Bound states of a network with five attractive vertices and three leads

The wires are AC, BG, EH, HI, JK of length 1; AB, CD, CF, DE, EF, EG, EK, HJ of length 2. Half-infinite leads start at E, F and H. A continuous ψ has the energy ∫ψ′² + Σαψ(vertex)², with α = −3 at B and E; α = −2 at F, G and I; α = 0 at C; α = 2 at A, D, H, J and K. Count the levels λ = −κ² below the continuum, and bound them.

Bounds on λ and κ are rounded outwards (lower ones down, upper ones up), and for the supersolution κ coth κℓ is rounded down and κ/sinh κℓ up. Percentages and factors come from the printed bounds, and are rounded up.

For given vertex values, named after the vertices, the least energy is approached with ψ linear on the wires and nearly constant on the leads:

7A²/2 − 3B²/2 + 2C² + 3D² − F² − G²/2 + 9H²/2 − I² + 7J²/2 + 7K²/2 − AB − 2AC − 2BG − CD − CF − DE − EF − EG − 2EH − EK − 2HI − HJ − 2JK
= −(I + H)² + (7/2)(A − B/7 − 2C/7)² − (11/7)(B + C/11 + 7G/11)² + 3(D − C/6 − E/6)² − (F + C/2 + E/2)² + (125/66)(C + 11E/125 + 6G/125)² + (33/250)(G − 127E/33)² − (119/66)(E + 66H/119 + 33K/119)² + (1441/238)(H − 119J/1441 + 6K/131)² + (4984/1441)(J − 176K/623)² + (2087/623)K².

With four negative squares, there are exactly four negative levels.

Cutting every wire at its midpoint lowers all levels, and forcing ψ = 0 at a vertex's neighbours raises the lowest. Either way, each attractive vertex is left at the centre of a star, whose κ solves one equation.

vertex | cut star | pinned star
B | κ[tanh(κ/2) + tanh(κ)] = 3, κ ≤ 1.803 | κ[coth(κ) + coth(2κ)] = 3, κ ≥ 1.4
E | κ[1 + tanh(κ/2) + 4 tanh(κ)] = 3, κ ≤ 0.763 | unbound: Σ1/ℓ = 3 ≥ 3
F | κ[1 + 2 tanh(κ)] = 2, κ ≤ 0.843 | κ[1 + 2 coth(2κ)] = 2, κ ≥ 0.583
G | κ[tanh(κ/2) + tanh(κ)] = 2, κ ≤ 1.362 | κ[coth(κ) + coth(2κ)] = 2, κ ≥ 0.742
I | κ[tanh(κ/2)] = 2, κ ≤ 2.4 | κ[coth(κ)] = 2, κ ≥ 1.91

So −5.76 ≤ λ₁ ≤ −3.64.

For given vertex values, the least energy plus κ²∫ψ² is a quadratic form. Its matrix Q has the diagonal α + κ×(leads) + Σκ coth κℓ and the off-diagonals −κ/sinh κℓ. At κ = 1.96, (κ coth κℓ, κ/sinh κℓ) is (2.039, 0.564) for ℓ = 1; (1.961, 0.078) for ℓ = 2. Rounded down and applied to (1, 1, 1, 1, 1, 1, 1, 3, 50, 1, 1), Q gives

A: 6.000×1 − 0.078×1 − 0.564×1 = 5.358
B: 1.000×1 − 0.078×1 − 0.564×1 = 0.358
C: 5.961×1 − 0.564×1 − 0.078×(1 + 1) = 5.241
D: 5.922×1 − 0.078×(1 + 1) = 5.766
E: 8.843×1 − 0.078×(1 + 1 + 1 + 1) − 0.564×3 = 6.839
F: 3.882×1 − 0.078×(1 + 1) = 3.726
G: 2.000×1 − 0.564×1 − 0.078×1 = 1.358
H: 9.999×3 − 0.564×(1 + 50) − 0.078×1 = 1.155
I: 0.039×50 − 0.564×3 = 0.258
J: 6.000×1 − 0.078×3 − 0.564×1 = 5.202
K: 6.000×1 − 0.078×1 − 0.564×1 = 5.358

Such a positive vector with no negative row (a supersolution) makes Q positive semidefinite, so λ₁ ≥ −3.8416. In general Q has one negative pivot for each level below −κ². Take the pivots from A to K.

At κ = 1.952 they are 5.99, 0.985, 5.89, 5.91, 8.80, 3.86, 1.66, 9.93, 0.00011, 5.80, 5.93, and at 1.951 the negative one is I's −0.00081, so −3.8104 ≤ λ₁ ≤ −3.8064.
At κ = 1.601 they are 5.34, 0.340, 4.86, 5.21, 6.76, 2.81, 0.0070, 8.59, −0.316, 5.34, 5.25, and at 1.6 the negative ones are G's −0.0031 and I's −0.32, so −2.5633 ≤ λ₂ ≤ −2.5600.
At κ = 0.654 they are 3.90, −1.14, 2.44, 3.45, 1.78, 0.023, 0.352, 1.43, −1.47, 3.84, 1.56, and at 0.653 the negative ones are B's −1.1, I's −3.2 and K's −1.0, so −0.4278 ≤ λ₃ ≤ −0.4264.
At κ = 0.352 they are 3.62, −1.44, 1.95, 3.05, 0.643, −0.955, 0.065, 0.906, −2.02, 3.51, 0.155, and at 0.351 the negative ones are B's −1.4, F's −0.96, I's −2.2 and K's −0.19, so −0.12391 ≤ λ₄ ≤ −0.12320.

Against those upper bounds, κ² of the deepest cut stars overstates the binding energies by at most 52%, 27%, a factor of 4.4 and a factor of 5.8, and the supersolution, with κ set just above the numerical ground state's, overstates the first by at most 0.93%.